The hyperfine ground state of a manganese ion with 15 nuclei

A spin 5/2, S₁, has H = Σ A S₁·I (model values, MHz) with 1 × ⁵⁵Mn (I = 5/2, A = 24), 2 × ³⁵Cl (I = 3/2, A = 20), 6 × ¹⁹F (I = 1/2, A = 8) and 6 × ¹⁴N (I = 1, A = 2). Bound the lowest energy E₀.

Bounds are rounded outwards (lower ones down, upper ones up), term by term in the sums for δ. Errors come from the printed bounds.

E₀ is at least the sum of the minima of H's parts, and for spins a ≤ b a dot product lies between −a(b+1) and ab. Nucleus by nucleus, E₀ ≥ −24×(5/2)×(5/2 + 1) − 2×20×(3/2)×(5/2 + 1) − 6×8×(1/2)×(5/2 + 1) − 6×2×1×(5/2 + 1) = −546.

Call the groups' total spins S₂ to S₅. A star of bonds has no sign problem, so by Perron–Frobenius the ground state has each at its largest size, K = 5/2 for S₂, 2×3/2 = 3 for S₃, 6×1/2 = 3 for S₄ and 6×1 = 6 for S₅. Lieb–Mattis gives its total spin, S = |5/2 + 3 + 3 + 6 − 5/2| = 12. The collinear state gives E₀ ≤ −(5/2)×(24×5/2 + 20×3 + 8×3 + 2×6) = −390, and group by group E₀ ≥ −24×(5/2)×(5/2 + 1) − 20×(5/2)×(3 + 1) − 8×(5/2)×(3 + 1) − 2×(5/2)×(6 + 1) = −525.

Slice the couplings into nested layers, each with one coupling to a sum of spins S(…):
  4 S₁·S₂ ≥ −4×(5/2)×(5/2 + 1) = −35
  12 S₁·S(2,3) ≥ −12×(5/2)×(11/2 + 1) = −195
  6 S₁·S(2,3,4) ≥ −6×(5/2)×(17/2 + 1) = −142.5
  2 S₁·S(2,3,4,5) ≥ −2×(5/2)×(29/2 + 1) = −77.5
So E₀ ≥ −450.

Split S₁ into 5 spins 1/2, and minimize each alone. For spin 1/2 and A > 0 the ground state has every group up and the central spin down, mixed with single flip-flops. Its energy is −ΣAK/2 − δ, where the secular equation reads δ = Σ A²K/(2ΣAK + 2δ − A). Here 2ΣAK = 312 and A²K = 24²×5/2 = 1440, 20²×3 = 1200, 8²×3 = 192, 2²×6 = 24. The right side falls with δ, so upper and lower bounds alternate, starting from half the largest A:
  δ ≤ 12 gives δ ≥ 1440/312 + 1200/316 + 192/328 + 24/334 ≥ 4.615 + 3.797 + 0.585 + 0.071 = 9.068
  δ ≥ 9.068 gives δ ≤ 1440/306.136 + 1200/310.136 + 192/322.136 + 24/328.136 ≤ 4.704 + 3.87 + 0.597 + 0.074 = 9.245
  δ ≤ 9.245 gives δ ≥ 1440/306.49 + 1200/310.49 + 192/322.49 + 24/328.49 ≥ 4.6983 + 3.8648 + 0.5953 + 0.073 = 9.2314
  δ ≥ 9.2314 gives δ ≤ 1440/306.4628 + 1200/310.4628 + 192/322.4628 + 24/328.4628 ≤ 4.6988 + 3.8652 + 0.5955 + 0.0731 = 9.2326
So E₀ ≥ −5×(312/4 + 9.2326) = −436.163.

From above, couple spins of sizes a and b to c (a ⊗ b → c), step by step. In a coupled state Sᵢ acts as gᵢS(X) (projection theorem), with g = 1 at first. Joining X to Y adds the energy G times the product S(X)·S(Y), where G = Σ A gᵢgⱼ over the bonds between them:
  Align S(2,3,4) to 17/2: g = 5/17 for spin 5/2 and 6/17 for spin 3.
  S₁ with S(2,3,4), 5/2 ⊗ 17/2 → 6: product (42 − 8.75 − 80.75)/2 = −23.75, G = 24×(5/17) + 20×(6/17) + 8×(6/17) = 288/17, energy −6840/17; g scales by (8.75 − 23.75)/42 = −5/14 and 19/14.
  S(1,2,3,4) with S₅, 6 ⊗ 6 → 12: product (156 − 42 − 42)/2 = 36, G = 2×(−5/14) = −5/7, energy −180/7.
So E₀ ≤ −6840/17 − 180/7 < −428.06, with S = 12.

Diagonalizing 126 states certifies −434.33 ≤ E₀ ≤ −434.32 MHz. Measured from the upper end, and relative to the 44.32 that it gains below the collinear state, the errors are 252% for nuclei, 205% for groups, 35% for layers, 4.2% for δ and 14% for the coupled state. At total Sᶻ = 12, ⟨Sᶻ⟩ ≈ −2.167 for S₁, 2.344 for S₂, 2.857 for S₃, 2.970 for S₄ and 5.996 for S₅.